A few dressed operators in place of all of T1 and T2: 8 electrons in 6 orbitals of the molecule C=NSO

The molecule CH₃NOS (SMILES C=NSO). Bond lengths in Å: C–N 1.26; N–S 1.57. We keep 8 electrons in 6 atom-centred combinations of RHF/6-31G orbitals, and freeze the other 32. They are 1 = sp(N→S), 2 = sp(S→N), 3 = sp(N), 4 = p(C), 5 = p(N), 6 = p(S).

H = Σ h_pq E_pq + ½ Σ (pq|rs)(E_pq E_rs − δ_qr E_ps), where E_pq = a_p†a_q + b_p†b_q, and a and b annihilate up and down electrons. Our bounds are for this finite model, defined by these rounded integrals, with h_pq = h_qp, (pq|rs) = (qp|rs) = (rs|pq) and all others zero. Repulsion integrals under 2 were replaced by their mean field. All energies are in millihartree.
h11 = −4261, h22 = −3108, h33 = −3762, h44 = −2331, h55 = −3810, h66 = −2721, h12 = −529, h13 = −209, h14 = −1, h15 = 1, h16 = −3, h23 = −108, h25 = −2, h26 = −4, h34 = 1, h36 = −4, h45 = −92, h46 = −1, h56 = −107
(11|11) = 924, (11|22) = 458, (11|33) = 631, (11|44) = 326, (11|55) = 713, (11|66) = 337, (22|22) = 577, (22|33) = 347, (22|44) = 218, (22|55) = 365, (22|66) = 465, (33|33) = 718, (33|44) = 312, (33|55) = 630, (33|66) = 282, (44|44) = 609, (44|55) = 351, (44|66) = 186, (55|55) = 745, (55|66) = 292, (66|66) = 497
(12|12) = 17, (13|13) = 53, (14|14) = 2, (15|15) = 75, (23|23) = 11, (25|25) = 5, (26|26) = 46, (34|34) = 2, (35|35) = 63, (36|36) = 2, (45|45) = 6, (56|56) = 3
(11|12) = 22, (11|13) = 38, (11|23) = 8, (11|45) = −24, (11|46) = 3, (11|56) = 2, (22|12) = 35, (22|13) = 20, (22|23) = −22, (22|45) = −5, (22|56) = 7, (33|12) = 2, (33|13) = 37, (33|23) = 31, (33|45) = −17, (33|46) = 2, (33|56) = −4, (44|12) = 3, (44|13) = −20, (44|23) = 4, (44|45) = −9, (44|46) = 5, (55|12) = 5, (55|13) = 22, (55|23) = 19, (55|45) = −17, (55|46) = 3, (55|56) = −5, (66|12) = 12, (66|13) = 17, (66|23) = −13, (66|26) = 2, (66|45) = −2
(12|13) = 4, (12|23) = −3, (12|56) = 5, (13|23) = 2, (13|45) = −5, (13|56) = 2, (14|15) = −7, (14|35) = −5, (15|16) = 4, (15|25) = 7, (15|26) = 16, (15|34) = −5, (15|35) = 32, (16|25) = 2, (16|26) = 2, (16|35) = 2, (25|26) = 8, (25|35) = 8, (26|35) = 7, (26|36) = −4, (34|35) = −4

Can we bound the energy E of the lowest singlet to within 0.2 with a few well-chosen sums of cubic operators? The variational 2-RDM (two-electron reduced density matrix) lower bound, or bootstrap, is a semidefinite program. Its unknowns are the one- and two-body moments (expectation values), and it minimizes ⟨H⟩ under conditions that the true state meets. The moments that it finds, the minimizer, need not be those of any state. They can be taken real, and averaged over spin rotations. We start with the sum rules ⟨N⟩ = 8, ⟨E_pq N⟩ = 8⟨E_pq⟩ and ⟨S²⟩ = 0, and with ⟨O†O⟩ ≥ 0 for every O that removes two electrons (the P condition), adds two (Q) or moves one (G). The three-index conditions T1 and T2 are large, so we impose them only on a few chosen operators, such as eigenvectors of their matrices at the current minimizer. Each can give a separate inequality, or a row of a small matrix, which covers their combinations too. At each step we try further conditions, shortlist them by their results, and from that list keep the cheapest that meets the target, or else the cheapest that gains at least two thirds as much as the best.

For orbital 1, say, α1 = a1†a1, β1 = b1†b1, α1′ = 1 − α1, n1 = E11, q1 = n1 − 1, S1 is its spin, and s1 projects on single occupation. A configuration lists the number of electrons in each orbital. The upper bound comes from a trial state, here the lowest singlet eigenvector, at −16601.486. Its main configurations, with their weights rounded down, are 112112 34.2%, 202112 20.6%, 112022 9.3%, 022112 7.5%, 112202 5.1%, 202022 4.5%. Numbers are computed in floating point unless they are called proved. Proved bounds are rounded outwards. Unproved energies and gains can be off by 1 in their last digit, as we round them so that they add up. Working uses the printed numbers, an expectation value given without working uses the unrounded moments, and a 0 may be a small number rounded.

Step 1. P, Q and G give −16603.482, which leaves a gap of 1.996. We show a few of the moments, rounded, in units of 10⁻⁴. We mostly pick ones that differ a lot from the trial state's, or that a test below depends on.
moment | meaning | trial state | minimizer
S1·S2 | spin correlation of sp(N→S) and sp(S→N) | −4107 | −4140
S1·S4 | spin correlation of sp(N→S) and p(C) | −142 | −247
S1·S5 | spin correlation of sp(N→S) and p(N) | 136 | 232
S2·S4 | spin correlation of sp(S→N) and p(C) | 133 | 233
S2·S5 | spin correlation of sp(S→N) and p(N) | −145 | −242
E13² | a pair from sp(N) to sp(N→S) | −141 | −197
E26² | a pair from p(S) to sp(S→N) | −220 | −308
Against the trial state, the minimizer changes the terms of H that move no electrons by −3.68. Among the others, it saves most on moving a pair from p(S) to sp(S→N) (−0.40), then a pair from sp(N) to sp(N→S) (−0.30), then a pair from sp(N) to p(N) (−0.22).

Erdahl's T1 condition is ⟨O†O + OO†⟩ ≥ 0 for any sum O of products of three annihilators. The three-body terms cancel. T2 is like T1, but for products of a creator followed by two annihilators.
We count one eigenvector for each spin multiplet, and mark the quartets with a star. T1's lowest eigenvalues are −14, −13, −9.1, −8.5, −8.3, −6.4, −5.8, −2.4. T2's lowest eigenvalues are −29, −27, −25, −22, −22, −21, −20, −20. The lowest eigenvector of T2 begins 0.43 a4†b5a2 + 0.28 a4†b4a2 + 0.28 b4†b5b2 + 0.23 a5†b5a1 − 0.22 a4†b6a2. These terms carry 44% of its weight, and on their own give ⟨O†O + OO†⟩ = 627, so the small terms are what makes it negative.

To find the numbered tests, we scan thousands of simple three-index inequalities at the minimizer, and pick a few that it breaks, favouring short ones with a large estimated gain.

(1) This tests the spins and occupations of sp(N→S), sp(S→N) and p(N) with the T2 operators u = b2†a1a2 and v = b5†a1a5, writing (u,v) for ⟨u†v + vu†⟩.
(u,u) = ⟨α1α2β2′ + α1′α2′β2⟩ = ⟨½ s2 + ⅔ S1·S2⟩ = ½(5529) + ⅔(−4140) = 4.5
(v,v) = ⟨α1α5β5′ + α1′α5′β5⟩ = ⟨½ s5 + ⅔ S1·S5⟩ = ½(6584) + ⅔(232) ≈ 3447
(u,v) = ⟨−a2†b5†b2a5⟩ = ⟨⅔ S2·S5⟩ = ⅔(−242) ≈ −161
For O = 20u + v, (O,O) = 400(4.5) + 3447 + 40(−161) = −1193, which is impossible. The trial state gives 2453.

T2′ extends T2 by letting each of its two squares add its own single annihilators, on any of the same orbitals, to O. Three sets in braces give the orbitals for each of O's three factors.
A condition's cost is its number of Lagrange multipliers: one for an equation or inequality, and r(r + 1)/2 for each spin block with r rows, which makes 2034 for P, Q and G. Its gain is the rise in the bound when we add it and solve again.
condition | cost | gain
lowest T1 eigenvector | 1 | 0.144
lowest T2 eigenvector | 1 | 0.429
(1) with any coefficients | 3 | 0.028
6 lowest T1 eigenvectors as separate inequalities | 6 | 0.291
6 lowest T2 eigenvectors as separate inequalities | 6 | 0.536
12 lowest T2 eigenvectors as separate inequalities | 12 | 0.636
6 lowest T1 eigenvectors as one matrix | 21 | 0.337
6 lowest T2 eigenvectors as one matrix | 21 | 0.576
10 lowest T1 eigenvectors as one matrix | 55 | 0.364
T1 on {2,5}{4,5}{2,4,6} | 130 | 0.007
T2′ on the commutators [H, a_p] | 171 | 0.000
We keep the lowest T2 eigenvector, and the gap falls to 1.567.

Step 2.
moment | meaning | trial state | minimizer
S1·S2 | spin correlation of sp(N→S) and sp(S→N) | −4107 | −4131
S1·S4 | spin correlation of sp(N→S) and p(C) | −142 | −193
S2·S5 | spin correlation of sp(S→N) and p(N) | −145 | −190
E13 | an electron from sp(N) to sp(N→S) | 25 | 29
E13² | a pair from sp(N) to sp(N→S) | −141 | −198

T1's lowest eigenvalues are −10, −9.8, −4.7, −3.4, −2.6, −1.7, −1.6, −0.5. T2's lowest eigenvalues are −17, −17, −14, −14, −13, −12, −12, −12.

(2) This tests the amplitude for moving an electron from p(C) to p(N) with the T2 operators u = b4†a1a2 and v = b5†a1a2.
(u,u) = ⟨α1α2β4′ + α1′α2′β4⟩ = ⟨¼ + ¼ q1q2 − ¼ q1q4 − ¼ q2q4 + ⅓ S1·S2 + ⅓ S1·S4 + ⅓ S2·S4⟩ = −1, which is already impossible
(v,v) = ⟨α1α2β5′ + α1′α2′β5⟩ = ⟨¼ + ¼ q1q2 − ¼ q1q5 − ¼ q2q5 + ⅓ S1·S2 + ⅓ S1·S5 + ⅓ S2·S5⟩ = 0
(u,v) = ⟨b5†b4 − b5†b4α1 − b5†b4α2⟩ = ⟨−⅙ E54 − ⅓ E54q1 − ⅓ E54q2 − ⅙ E14E51 − ⅙ E24E52⟩ = −4
For O = u + v, (O,O) = −1 + 0 + 2(−4) = −9, which is impossible. The trial state gives 4.4.

Eigenvectors halfway to the trial state are taken at the mean of its moments and the minimizer's.
condition | cost | gain
(2) with any coefficients | 3 | 0.026
6 lowest T1 eigenvectors as separate inequalities | 6 | 0.163
6 lowest T2 eigenvectors as separate inequalities | 6 | 0.397
5 lowest T1 eigenvectors halfway to the trial state as one matrix | 15 | 0.153
6 lowest T1 eigenvectors as one matrix | 21 | 0.204
6 lowest T2 eigenvectors as one matrix | 21 | 0.420
6 lowest T2 eigenvectors halfway to the trial state as one matrix | 21 | 0.503
6 lowest T2 eigenvectors in one matrix with those kept | 28 | 0.424
8 lowest T1 eigenvectors as one matrix | 36 | 0.234
We keep the 6 lowest T2 eigenvectors as separate inequalities, and the gap falls to 1.170.

Step 3.
moment | meaning | trial state | minimizer
S1·S4 | spin correlation of sp(N→S) and p(C) | −142 | −179
S1·S5 | spin correlation of sp(N→S) and p(N) | 136 | 172
S2·S4 | spin correlation of sp(S→N) and p(C) | 133 | 167
E13 | an electron from sp(N) to sp(N→S) | 25 | 34
E13² | a pair from sp(N) to sp(N→S) | −141 | −176

T1's lowest eigenvalues are −6.6, −4.4, −3.7, −2.9, −2.2, −1.3. T2's lowest eigenvalues are −12, −11, −10, −9.0, −8.8, −8.7*, −8.3, −7.7. The lowest eigenvector of T2 begins 0.44 a1†a5b1 + 0.34 a2†a5b2 − 0.23 a1†b5a1 + 0.21 b1†b5b1 + 0.20 a5†b5a5. These terms carry 45% of its weight, and on their own give ⟨O†O + OO†⟩ = 434.

To search for good orbitals for a type of condition, we estimate the gains of many choices, solve with up to three of the most promising, and list the best. Other candidates may just take the orbitals of a numbered test. In all we solve with 9 conditions, and list 8.
condition | cost | gain
lowest T1 eigenvector | 1 | 0.031
lowest T2 eigenvector | 1 | 0.094
6 lowest T1 eigenvectors as separate inequalities | 6 | 0.069
6 lowest T2 eigenvectors as separate inequalities | 6 | 0.195
6 lowest T2 eigenvectors as one matrix | 16 | 0.219
6 lowest T1 eigenvectors as one matrix | 21 | 0.078
T1 on {2}{1,2}{1,4,5,6} | 72 | 0.002
6 lowest T2 eigenvectors in one matrix with those kept | 79 | 0.340
We keep the 6 lowest T2 eigenvectors in one matrix with those kept, and the gap falls to 0.830.

Step 4.
moment | meaning | trial state | minimizer
q4 | excess electrons in p(C) | −317 | −292
S1·S5 | spin correlation of sp(N→S) and p(N) | 136 | 151
S2·S5 | spin correlation of sp(S→N) and p(N) | −145 | −161
E13 | an electron from sp(N) to sp(N→S) | 25 | 32
E56 | an electron from p(S) to p(N) | 2986 | 3002
Against the trial state, the minimizer changes the terms of H that move no electrons by −0.86. Among the others, it saves most on moving an electron from p(S) to p(N) (−0.37), then an electron from sp(N) to sp(N→S) (−0.18), then a pair from sp(N) to p(N) (−0.17).

T1's lowest eigenvalues are −4.3, −4.2, −3.4, −1.2, −0.6, −0.3. T2's lowest eigenvalues are −8.0, −7.8, −7.4, −7.3, −6.7, −6.4, −6.3, −5.9. The lowest eigenvector of T2 begins 0.26 b1†b2b1 − 0.25 a2†b3a2 − 0.19 a1†b3a2 + 0.18 b1†b5b4 − 0.18 b3†b3b1. These terms carry 23% of its weight, and on their own give ⟨O†O + OO†⟩ = 685.

condition | cost | gain
lowest T1 eigenvector | 1 | 0.038
6 lowest T1 eigenvectors as separate inequalities | 6 | 0.038
6 lowest T2 eigenvectors as separate inequalities | 6 | 0.142
4 lowest T1 eigenvectors halfway to the trial state as one matrix | 10 | 0.041
6 lowest T1 eigenvectors as one matrix | 21 | 0.052
6 lowest T2 eigenvectors as one matrix | 21 | 0.168
6 lowest T2 eigenvectors halfway to the trial state as one matrix | 21 | 0.191
6 lowest T2 eigenvectors in one matrix with those kept | 172 | 0.224
We keep the 6 lowest T2 eigenvectors halfway to the trial state as one matrix, and the gap falls to 0.639.

Step 5.
moment | meaning | trial state | minimizer
q4 | excess electrons in p(C) | −317 | −287
S2·S5 | spin correlation of sp(S→N) and p(N) | −145 | −153
S2·S6 | spin correlation of sp(S→N) and p(S) | 3 | 8
E13 | an electron from sp(N) to sp(N→S) | 25 | 34
E56 | an electron from p(S) to p(N) | 2986 | 3000

T1's lowest eigenvalues are −3.7, −2.2, −1.9, −1.6, −0.4. T2's lowest eigenvalues are −6.1, −5.4, −5.3, −4.8, −4.7, −4.5, −4.3, −4.1. The lowest eigenvector of T2 begins 0.23 b1†b6b4 + 0.23 b2†b6b4 + 0.22 b1†b2b1 + 0.20 a1†b2a1 + 0.18 a1†a6b4. These terms carry 23% of its weight, and on their own give ⟨O†O + OO†⟩ = 878.

condition | cost | gain
lowest T1 eigenvector | 1 | 0.031
5 lowest T1 eigenvectors as separate inequalities | 5 | 0.033
6 lowest T2 eigenvectors as separate inequalities | 6 | 0.077
5 lowest T1 eigenvectors as one matrix | 15 | 0.040
6 lowest T2 eigenvectors as one matrix | 21 | 0.089
6 lowest T2 eigenvectors halfway to the trial state as one matrix | 21 | 0.118
6 lowest T2 eigenvectors in one matrix with those kept | 301 | 0.168
We keep the 6 lowest T2 eigenvectors halfway to the trial state as one matrix, and the gap falls to 0.521.

Step 6.
moment | meaning | trial state | minimizer
S1·S4 | spin correlation of sp(N→S) and p(C) | −142 | −132
S2·S4 | spin correlation of sp(S→N) and p(C) | 133 | 123
S2·S5 | spin correlation of sp(S→N) and p(N) | −145 | −134
E13 | an electron from sp(N) to sp(N→S) | 25 | 37
E56 | an electron from p(S) to p(N) | 2986 | 3001

T1's lowest eigenvalues are −2.5, −2.3, −1.7, −0.5, −0.2. T2's lowest eigenvalues are −4.8, −4.7, −4.2, −4.1, −4.0, −3.7, −3.6, −3.4. The lowest eigenvector of T2 begins 0.29 b4†b5b4 + 0.25 a4†b5a4 + 0.22 b5†b2b1 − 0.21 a4†b5a5 − 0.15 a6†a6b5. These terms carry 26% of its weight, and on their own give ⟨O†O + OO†⟩ = 1204.

condition | cost | gain
5 lowest T1 eigenvectors as separate inequalities | 5 | 0.017
3 lowest T1 eigenvectors halfway to the trial state as one matrix | 6 | 0.022
6 lowest T2 eigenvectors as separate inequalities | 6 | 0.037
5 lowest T1 eigenvectors as one matrix | 15 | 0.019
6 lowest T2 eigenvectors as one matrix | 21 | 0.044
12 lowest T2 eigenvectors as one matrix | 58 | 0.059
6 lowest T2 eigenvectors in one matrix with those kept | 466 | 0.150
We keep the 6 lowest T2 eigenvectors in one matrix with those kept, and the gap falls to 0.371.

We stop here, at our limit of six steps.

These six additions cost 594, and fall short of the target. Leaving out each addition in turn would lose 0.000, 0.000, 0.000, 0.000, 0.000 and 0.150. For comparison, P, Q and G would leave 1.329 with all of T1 at a cost of 2695, or 0.050 with all of T2′ at a cost of 30201.

For the conditions that we kept, the Lagrange multipliers write H as a constant plus terms with nonnegative expectation values (a sum-of-squares certificate, too long to print). Rounding them and the trial state, checking in exact arithmetic and rounding the result outwards proves −16601.858 ≤ E ≤ −16601.485.
Evaluating the certificate in the trial state shows where the remaining gap is, rounded so as to add up: 0.022 in P, 0.073 in Q, 0.112 in G and 0.164 in step 6's addition. The other conditions have under 0.001 each.